Order of two Bloch levels at k = (1/2, 1/2, 0) in a body-centred tetragonal lattice with space group I4̄

A particle in the infinite continuum has H = −∇² + V, with

V = 0.3 C₁ + 0.2 C₂
C₁ = cos x cos z + cos y cos z
C₂ = cos(2x + y) sin z − cos(x − 2y) sin z

The coordinates are the phases bᵢ·r of the conventional cell's reciprocal basis, so ∇² = ∂x² + ∂y² + 0.75∂z², with energies in units of ħ²b₁²/2m. Reciprocal vectors G = (h, j, l) have integer entries with h + j + l even, and |G|² = h² + j² + 0.75l².

At Bloch vector k = (1/2, 1/2, 0), sector A is even under (x, y, z) → (−x, −y, z). Sector B is odd under (−x, −y, z). Bound their lowest levels, E_A and E_B, and Δ = E_B − E_A.

Bounds and percentage ranges are rounded outwards (lower limits down, upper ones up), and each term in a sum's upper bound is rounded up. Percentages and bounds on Δ come from the printed numbers.

Term by term V ≥ −(0.3×2 + 0.2×2) = −1, and subdividing the cell proves V ≥ v = −0.601.

Sector A has symmetrized waves of kinetic energy 0.5, 1.25, 1.25, …, of which eight are needed.

function | kinetic energy t | mean square
f₁ = cos(x/2 + y/2) | 0.5 | 1/2
f₂ = cos(x/2 − y/2) cos z | 1.25 | 1/4
f₃ = cos(3x/2 + y/2) cos z | 3.25 | 1/4
f₄ = cos(3x/2 + y/2) sin z | 3.25 | 1/4
f₅ = cos(x/2 + 3y/2) cos z | 3.25 | 1/4
f₆ = cos(3x/2 − 3y/2) sin z | 5.25 | 1/4
f₇ = cos(x/2 − 5y/2) sin z | 7.25 | 1/4
f₈ = cos(5x/2 + 3y/2) sin z | 9.25 | 1/4

C₁f₁ = f₂ + (1/2) f₃ + (1/2) f₅
C₂f₁ = (1/2) f₄ − (1/2) f₆ − (1/2) f₇ + (1/2) f₈
Vf₁ = 0.3 f₂ + 0.15 f₃ + 0.1 f₄ + 0.15 f₅ − 0.1 f₆ − 0.1 f₇ + 0.1 f₈

So f₁ has energy θ = 0.5, and squared couplings (after normalization) w₂ = 0.3²/2 = 0.045, w₃ = 0.15²/2 = 0.01125, w₄ = 0.1²/2 = 0.005, w₅ = 0.15²/2 = 0.01125, w₆ = 0.1²/2 = 0.005, w₇ = 0.1²/2 = 0.005 and w₈ = 0.1²/2 = 0.005. W = V − v is nonnegative with mean 0.601 in f₁, so Cauchy–Schwarz gives W ≥ |Wf₁⟩⟨Wf₁|/⟨f₁, Wf₁⟩ (Aronszajn). This rank-one term lifts the lowest level of −∇² + v from −0.101 to at least E, for any E between that and the next level, 0.649, at which Σ w/(t + v − E) ≤ 0.601²/(E + 0.101) − 0.601. At E = 0.36 the left side is 0.045/0.289 + 0.0275/2.289 + 0.005/4.289 + 0.005/6.289 + 0.005/8.289 ≤ 0.156 + 0.013 + 0.002 + 0.001 + 0.001 = 0.173 and the right is at least 0.182, so E_A ≥ 0.36. V averages 0 in f₂, so f₁ + u f₂ has energy (0.5 + 0.3 u + 0.625 u²)/(1 + 0.5 u²), and u = −0.37 gives E_A ≤ 0.45.

Sector B starts at t = 0.5, 1.25, 1.25, …, of which seven are needed.

function | t | mean square
g₁ = sin(x/2 + y/2) | 0.5 | 1/2
g₂ = sin(3x/2 + y/2) sin z | 3.25 | 1/4
g₃ = sin(3x/2 + y/2) cos z | 3.25 | 1/4
g₄ = sin(x/2 + 3y/2) cos z | 3.25 | 1/4
g₅ = sin(3x/2 − 3y/2) sin z | 5.25 | 1/4
g₆ = sin(x/2 − 5y/2) sin z | 7.25 | 1/4
g₇ = sin(5x/2 + 3y/2) sin z | 9.25 | 1/4

C₁g₁ = (1/2) g₃ + (1/2) g₄
C₂g₁ = −(1/2) g₂ − (1/2) g₅ + (1/2) g₆ + (1/2) g₇
Vg₁ = −0.1 g₂ + 0.15 g₃ + 0.15 g₄ − 0.1 g₅ + 0.1 g₆ + 0.1 g₇

Here θ = 0.5, and w₂ = 0.1²/2 = 0.005, w₃ = 0.15²/2 = 0.01125, w₄ = 0.15²/2 = 0.01125, w₅ = 0.1²/2 = 0.005, w₆ = 0.1²/2 = 0.005 and w₇ = 0.1²/2 = 0.005. Now W has mean 0.601, and E = 0.484 lies between −0.101 and 0.649. The sum is 0.0275/2.165 + 0.005/4.165 + 0.005/6.165 + 0.005/8.165 ≤ 0.0128 + 0.0013 + 0.0009 + 0.0007 = 0.0157, against 0.601²/0.585 − 0.601 ≥ 0.0164, so E_B ≥ 0.484. V averages 0 in g₃, so g₁ + u g₃ has energy (0.5 + 0.15 u + 1.625 u²)/(1 + 0.5 u²), and u = −0.054 gives E_B ≤ 0.496.

So far 0.034 ≤ Δ ≤ 0.136, which already puts A lower. Now let P project on a sector's n functions of least kinetic energy, listed above or not. Ritz's upper bound ignores the rest. Schur's lower bound keeps the couplings to them, but lowers V to −0.601 among them. Aronszajn's lowers W = V + 0.601 ≥ 0 to WP(PWP)⁻¹PW, and also bounds the second level, which Temple's inequality needs.

sector | n | Ritz (upper) | Schur | Aronszajn | Temple | (upper − best lower)/splitting | time
A | 1 | 0.50 | 0.33 | 0.36 | −0.09 | 247% | 4 ms
A | 3 | 0.445 | 0.428 | 0.428 | 0.387 | 30% | 4 ms
A | 9 | 0.4341 | 0.4305 | 0.4306 | 0.4117 | 6.2% | 4 ms
A | 20 | 0.4324 | 0.4309 | 0.4309 | 0.4198 | 2.7% | 6 ms
A | 44 | 0.431043 | 0.431018 | 0.431018 | 0.430711 | 0.044% | 10 ms
A | 107 | 0.43101953 | 0.43101944 | 0.43101944 | 0.43101715 | 0.00016% | 29 ms
B | 1 | 0.500 | 0.484 | 0.485 | 0.214 | 27% | 4 ms
B | 3 | 0.500 | 0.484 | 0.485 | 0.440 | 27% | 4 ms
B | 9 | 0.4901 | 0.4873 | 0.4873 | 0.4692 | 4.9% | 5 ms
B | 20 | 0.4890 | 0.4874 | 0.4875 | 0.4752 | 2.7% | 6 ms
B | 44 | 0.4876123 | 0.4876087 | 0.4876087 | 0.4875480 | 0.0064% | 10 ms
B | 107 | 0.48760897 | 0.48760887 | 0.48760887 | 0.48760640 | 0.00018% | 29 ms

Hence 0.05658934 ≤ Δ ≤ 0.05658953, and A is lower. Among all the levels at this k (uncertified), E_A is band 1 and E_B is band 2.

First-order perturbation theory gives Δ = 0, missing the splitting. Second order gives 0.5 − 0.045/0.75 − 0.0275/2.75 − 0.005/4.75 − 0.005/6.75 − 0.005/8.75 ≈ 0.4276352 for A, which is provably too low, by about 6.0% of |Δ|. For B it gives 0.5 − 0.0275/2.75 − 0.005/4.75 − 0.005/6.75 − 0.005/8.75 ≈ 0.4876352, which is provably too high, by 0.046% to 0.047% of |Δ|.

Against E_B ≈ 0.487609, at n = 9 the Ritz value, 0.490020, is 0.002411 too high and the Schur bound, 0.487338, is 0.000271 too low. The omitted part of the state has mean kinetic energy 6.4 and mean potential −0.01 (uncertified), where the bound assumes −0.601. Giving every omitted function the least of their kinetic energies, 3.5, makes the Schur bound 0.483713, which multiplies its error by 14. Using the floor −1 instead makes the Schur bound 0.487116, which multiplies its error by 1.8.